Boundary terms in a cluster bound for the Hubbard model on a chain with triangles and six sites per cell at n = 3/2

Spin-½ electrons move on an infinite one-dimensional lattice with sites A, B, C, D, E and F in each cell. Each cell's bonds, with the far end's cell offset in brackets, are of four types:
  α: A–C, A–D, C–F, D–F
  β: A–F
  γ: B–D, C–E
  δ: C–D(1)
Coordination numbers are 3 for A and F, 1 for B and E, and 4 for C and D.

  H = −Σ_bonds t T_ij + Σ_sites U d_i,

with T_ij = Σ_σ (c†_iσ c_jσ + h.c.), n_i = n_i↑ + n_i↓ and d_i = n_i↑ n_i↓. Here t = 1 and U = 16. There are n = 3/2 electrons per site, or 9 per cell, and e is the ground-state energy per site.

Take the cluster A0 C0 D0 E0 F0 D1, with sites numbered 1 to 6 in that order. Sites are named by position, so B1 is site B of cell 1. Which equalities between the means of equivalent operators raise its lower bound on e most, once the weights of H's own terms are optimized?

Bounds are rounded outwards (lower ones down, upper ones up). Gaps and percentages come from the printed numbers.

Averaging a ground state over the lattice's symmetries keeps its energy and gives equivalent terms equal means. The equivalent sites are A ~ F, B ~ E and C ~ D. So if a cluster operator h has the same total coefficient, for each type of term, as one cell of H − μ Σ n_i, then 6e − 9μ = ⟨h⟩, which is at least the lowest level λ of h over all sectors of particle number and Sᶻ. Each bound has its own best μ, and a cluster's means refer to a mixture of the lowest states of h with the right density. The cluster has the bonds α 12 13 25 35, β 15, γ 24, δ 26. Equal weights give
  h = −(T_12 + T_13 + T_15 + T_25 + T_26 + T_35) − 2 T_24 + 16(d_1 + d_5) + 32 d_4 + (32/3)(d_2 + d_3 + d_6) − μ[(n_1 + n_5) + 2 n_4 + (2/3)(n_2 + n_3 + n_6)],
and e ≥ 7.21510 at μ ≈ 16.30. The largest sector has 400 states. Some of the means that should agree are (uncertified)
  d_2 0.425, d_3 0.553, d_6 0.746;
  T_12 0.408, T_13 0.554;
  n_2 1.407, n_3 1.553, n_6 1.745.
The optimized weights, at μ = 16.46, round to
  h = −2.83(T_12 + T_25)/2 − 1.17(T_13 + T_35)/2 − T_15 − 2 T_24 − T_26 + 32(d_1 + d_5)/2 + 32 d_4 + 24.02 d_2 + 1.51 d_3 + 6.47 d_6 − 32.92(n_1 + n_5)/2 − 32.92 n_4 − 24.96 n_2 − 1.48 n_3 − 6.48 n_6.
With 0, 1, 2, … electrons the lowest levels are about 0.00, −33.41, −58.99, −76.71, −91.96, −98.59, −102.01, −103.79, −104.581, −104.583, −104.37, −103.62, −101.52. The proved minimum gives e ≥ [−104.58293 + 16.46 × 9]/6 ≥ 7.25951. A separate certificate, not shown, has less rounded coefficients, and its own minimum over all particle numbers gives 7.25956.

Upper bounds come from trial states. Uncorrelated sites, filled at random so as to minimize just the on-site terms, have energy 8. A Hartree–Fock state (local spins up to 0.32, a net spin of 0.25 per site) gives e ≤ 7.32149. Matrix-product states of bond dimension 16, 40 and 100 give e ≤ 7.30037, 7.29928 and 7.29906. A gap is the distance from a lower bound to 7.29906, relative to the energy 8 − 7.29906 = 0.70094 gained over the uncorrelated sites.

If operators O₁ and O₂ are equivalent in the lattice, a multiple of O₁ − O₂ may be added to h, and the best one forces ⟨O₁⟩ = ⟨O₂⟩. Below, operators are averaged over the permutations generated by (1 5). We write S_i for the spin at i, X_ij = Σ_σ (c†_iσ c_jσ + h.c.) n_i,−σ, Y_ij = Σ_σ (c†_iσ c_jσ + h.c.)(n_i,−σ − n_j,−σ)² and S_ij = ½ c†_i σ c_j + h.c. (σ being the Pauli matrices). For the five types of operator whose means disagree most, among simple ones on up to three orbitals, imposing just the most violated relation gives
  n_2 S_1·S_3 − n_3 S_1·S_2, with mean 0.048: e ≥ 7.26077;
  n_1 S_3·S_5 − n_1 S_2·S_5, with mean 0.040: e ≥ 7.26013;
  S_1·S_3 − S_1·S_2, with mean 0.031: e ≥ 7.26063;
  S_2·S_13 − S_3·S_12, with mean 0.025: e ≥ 7.26110;
  S_2·S_15 − S_3·S_15, with mean 0.019: e ≥ 7.25969.
Each step below makes such trials and keeps the best, reoptimizing all coefficients. An arrow is a translation, and ~ another symmetry.
step | O₁ | O₂ | their sites | ⟨O₁⟩, ⟨O₂⟩ before | both after | lower bound | its rise as a share of the starting gap
1 | S_2·S_13 | S_3·S_12 | C0 A0 D0 ~ D0 A0 C0 | 0.101, 0.076 | 0.095 | 7.26110 | 3.9%
2 | S_1·S_3 | S_1·S_2 | A0 D0 ~ A0 C0 | 0.002, −0.017 | −0.010 | 7.26164 | 1.4%
3 | Y_12 | Y_13 | A0 C0 ~ A0 D0 | 0.061, 0.057 | 0.059 | 7.26187 | 0.6%
4 | n_3 S_1·S_2 | n_2 S_1·S_3 | D0 A0 C0 ~ C0 A0 D0 | −0.022, −0.026 | −0.026 | 7.26233 | 1.2%
5 | X_32 | X_23 | D0 C0 ~ C0 D0 | −0.503, −0.510 | −0.507 | 7.26244 | 0.3%

At step 4 the largest mismatch, 0.007 between X_32 and X_23, would have gained 0.00012, against 0.00046 for the one kept.

Optimizing the weights of H's terms imposes 5 relations and gives 7.25956. Whole families, with P_ij = c†_i↑ c†_i↓ c_j↓ c_j↑ + h.c. and R_kij = c†_k↑ c†_k↓ (c_i↓ c_j↑ + c_j↓ c_i↑) + h.c., add to that:
family | more relations | lower bound | share of that gap closed
+ X_ij | 4 | 7.26185 | 5.8%
+ S_k·S_ij | 3 | 7.26172 | 5.5%
+ n_k S_i·S_j | 3 | 7.26164 | 5.3%
+ d_k S_i·S_j | 3 | 7.26128 | 4.4%
+ Y_ij | 1 | 7.26108 | 3.8%
+ n_k T_ij | 3 | 7.26078 | 3.1%
+ d_k T_ij | 3 | 7.26077 | 3.1%
+ S_i·S_j | 1 | 7.26063 | 2.7%
+ n_i d_j | 4 | 7.26062 | 2.7%
+ d_i d_j | 1 | 7.26050 | 2.4%
+ n_i n_j | 1 | 7.26042 | 2.2%
+ n_k n_i n_j | 1 | 7.26027 | 1.8%
+ R_kij | 3 | 7.26004 | 1.2%
+ P_ij | 1 | 7.25961 | 0.1%
+ the families on up to two orbitals together | 13 | 7.26209 | 6.4%
+ the families on up to three orbitals together | 32 | 7.26268 | 7.9%
The first eight families' largest mismatches at the optimized weights are X_13 0.418 against X_12 0.409; S_2·S_13 0.101 against S_3·S_12 0.076; n_2 S_1·S_3 0.009 against n_3 S_1·S_2 −0.039; d_2 S_1·S_3 −0.002 against d_3 S_1·S_2 −0.019; Y_12 0.067 against Y_13 0.048; n_2 T_15 0.949 against n_3 T_15 0.936; d_2 T_15 0.266 against d_3 T_15 0.253; S_1·S_3 0.011 against S_1·S_2 −0.020.
The last row took 0.5 s from a warm start, and the five chosen relations reach 92% of its gain over their starting point.

The gap 0.03638 of the best bound splits among the terms of H by the difference of their uncertified means:
term | coefficient per site | mean in the bound | in the best trial state | part of the gap
d_i on A and F | 16/3 | 0.3483 | 0.3641 | 0.084
d_i on B and E | 16/3 | 0.6659 | 0.6839 | 0.096
d_i on C and D | 16/3 | 0.4928 | 0.4564 | −0.194
T_ij on α bonds | −2/3 | 0.4424 | 0.3863 | 0.037
T_ij on β bonds | −1/6 | 0.6933 | 0.7272 | −0.006
T_ij on γ bonds | −1/3 | 0.7427 | 0.7531 | −0.003
T_ij on δ bonds | −1/6 | 0.6978 | 0.5666 | 0.022

Result: 7.26268 ≤ e ≤ 7.29906, a gap of 5.2%. The lower bound comes from adding the families on up to three orbitals together, by a separate certificate that is not shown. The best mean-field energy found, 7.32149, is too high by 0.02243 to 0.05881.